Concavity in a coupling for the three-state quantum Potts model on two triangles that share a side

The bonds ⟨ij⟩ are 1–2, 1–3, 2–3, 2–4, 3–4. Each site has one of three colours. A bond with equal colours has energy J, and each change of one site's colour has amplitude −h. Bound the lowest eigenvalue E(J) over the whole range given, and at its midpoint the ground-state mean O of dH/dJ, which is the number of bonds with equal colours.
  (a) h = 2; −5 ≤ J ≤ −1
  (b) h = 1; 0 ≤ J ≤ 4

Bounds are rounded outwards (lower ones down, upper ones up). Percentages come from the rounded numbers as printed.

(a) No off-diagonal element is positive, so by Perron–Frobenius some ground state is nonnegative and has every symmetry. Up to the site permutations (1 4) and (2 3), and renaming the colours, the amplitudes (with their weights) are ψ₁ on AAAA (3), ψ₂ on AAAB (12), ψ₃ on AABA (12), ψ₄ on AABB (12), ψ₅ on AABC (24), ψ₆ on ABBA (6), ψ₇ on ABBC (6), ψ₈ on ABCA (6). The weight w counts the configurations that share an amplitude. H is symmetric for the squared norm Σ wψ², and ⟨H⟩ = Σ wψ(Hψ)/Σ wψ². On the amplitudes, H acts as
  (Hψ)₁ = 5Jψ₁ − 8ψ₂ − 8ψ₃
  (Hψ)₂ = −2ψ₁ + (−2 + 3J)ψ₂ − 4ψ₄ − 4ψ₅ − 2ψ₆ − 2ψ₇
  (Hψ)₃ = −2ψ₁ + (−2 + 2J)ψ₃ − 4ψ₄ − 4ψ₅ − 2ψ₆ − 2ψ₈
  (Hψ)₄ = −4ψ₂ − 4ψ₃ + 2Jψ₄ − 8ψ₅
  (Hψ)₅ = −2ψ₂ − 2ψ₃ − 4ψ₄ + (−4 + J)ψ₅ − 2ψ₇ − 2ψ₈
  (Hψ)₆ = −4ψ₂ − 4ψ₃ + Jψ₆ − 4ψ₇ − 4ψ₈
  (Hψ)₇ = −4ψ₂ − 8ψ₅ − 4ψ₆ + Jψ₇
  (Hψ)₈ = −4ψ₃ − 8ψ₅ − 4ψ₆

For any positive ψ, the lowest level is a weighted average of the entry-by-entry ratios Hψ/ψ, as the overlap of ψ with that nonnegative ground state shows. So the least ratio is a lower bound (Barta). Barta's bound at the two ends:
  at J = −5, ψ = (40, 12, 8, 6, 4, 5, 5, 3) gives Hψ = (−1160, −344, −232, −172, −116, −137, −125, −84) and E ≥ −29
  at J = −1, ψ = (60, 50, 46, 46, 42, 42, 42, 39) gives Hψ = (−1068, −890, −818, −812, −748, −750, −746, −688) and E ≥ −125/7 ≥ −17.86
A minimum of linear functions is concave, so in between E lies above the chord through these bounds: E ≥ −15.075 + 2.785J.

The trial state (13, 7, 5, 5, 4, 4, 4, 3) gives
  E ≤ [−3744 − 7728 − 5160 − 4800 − 7104 − 1824 − 1824 − 1224 + (2535 + 1764 + 600 + 600 + 384 + 96 + 96)J]/(507 + 588 + 300 + 300 + 384 + 96 + 96 + 54) = (−33408 + 6075J)/2325,
so −23.430 ≤ E(−3) ≤ −22.2. The midpoint's ground state is a trial state at both ends, so E(midpoint ± s) ≤ E(midpoint) ± sO. Thus (−17.86 + 22.2)/2 ≤ O ≤ (−22.2 + 29)/2, or 2.170 ≤ O ≤ 3.400. Numerically (uncertified) E(−3) ≈ −22.225 and O ≈ 2.678, so the range is 46% of |O|.

(b) Now
  (Hψ)₁ = 5Jψ₁ − 4ψ₂ − 4ψ₃
  (Hψ)₂ = −ψ₁ + (−1 + 3J)ψ₂ − 2ψ₄ − 2ψ₅ − ψ₆ − ψ₇
  (Hψ)₃ = −ψ₁ + (−1 + 2J)ψ₃ − 2ψ₄ − 2ψ₅ − ψ₆ − ψ₈
  (Hψ)₄ = −2ψ₂ − 2ψ₃ + 2Jψ₄ − 4ψ₅
  (Hψ)₅ = −ψ₂ − ψ₃ − 2ψ₄ + (−2 + J)ψ₅ − ψ₇ − ψ₈
  (Hψ)₆ = −2ψ₂ − 2ψ₃ + Jψ₆ − 2ψ₇ − 2ψ₈
  (Hψ)₇ = −2ψ₂ − 4ψ₅ − 2ψ₆ + Jψ₇
  (Hψ)₈ = −2ψ₃ − 4ψ₅ − 2ψ₆

Barta's bound at the two ends:
  at J = 0, ψ = (1, 1, 1, 1, 1, 1, 1, 1) gives Hψ = (−8, −8, −8, −8, −8, −8, −8, −8) and E ≥ −8
  at J = 4, ψ = (5, 10, 17, 14, 26, 31, 26, 59) gives Hψ = (−8, −32, −56, −46, −88, −100, −82, −200) and E ≥ −200/59 ≥ −3.39
The chord gives E ≥ −8 + 1.1525J.

The trial state (2, 4, 5, 5, 7, 7, 7, 10) gives
  E ≤ [−216 − 2112 − 2880 − 2760 − 8400 − 2184 − 2100 − 3120 + (60 + 576 + 600 + 600 + 1176 + 294 + 294)J]/(12 + 192 + 300 + 300 + 1176 + 294 + 294 + 600) = (−23772 + 3600J)/3168,
so −5.695 ≤ E(2) ≤ −5.23. The ends then give (−3.39 + 5.23)/2 ≤ O ≤ (−5.23 + 8)/2, or 0.920 ≤ O ≤ 1.385. Numerically E(2) ≈ −5.237 and O ≈ 1.147, so the range is 41% of |O|.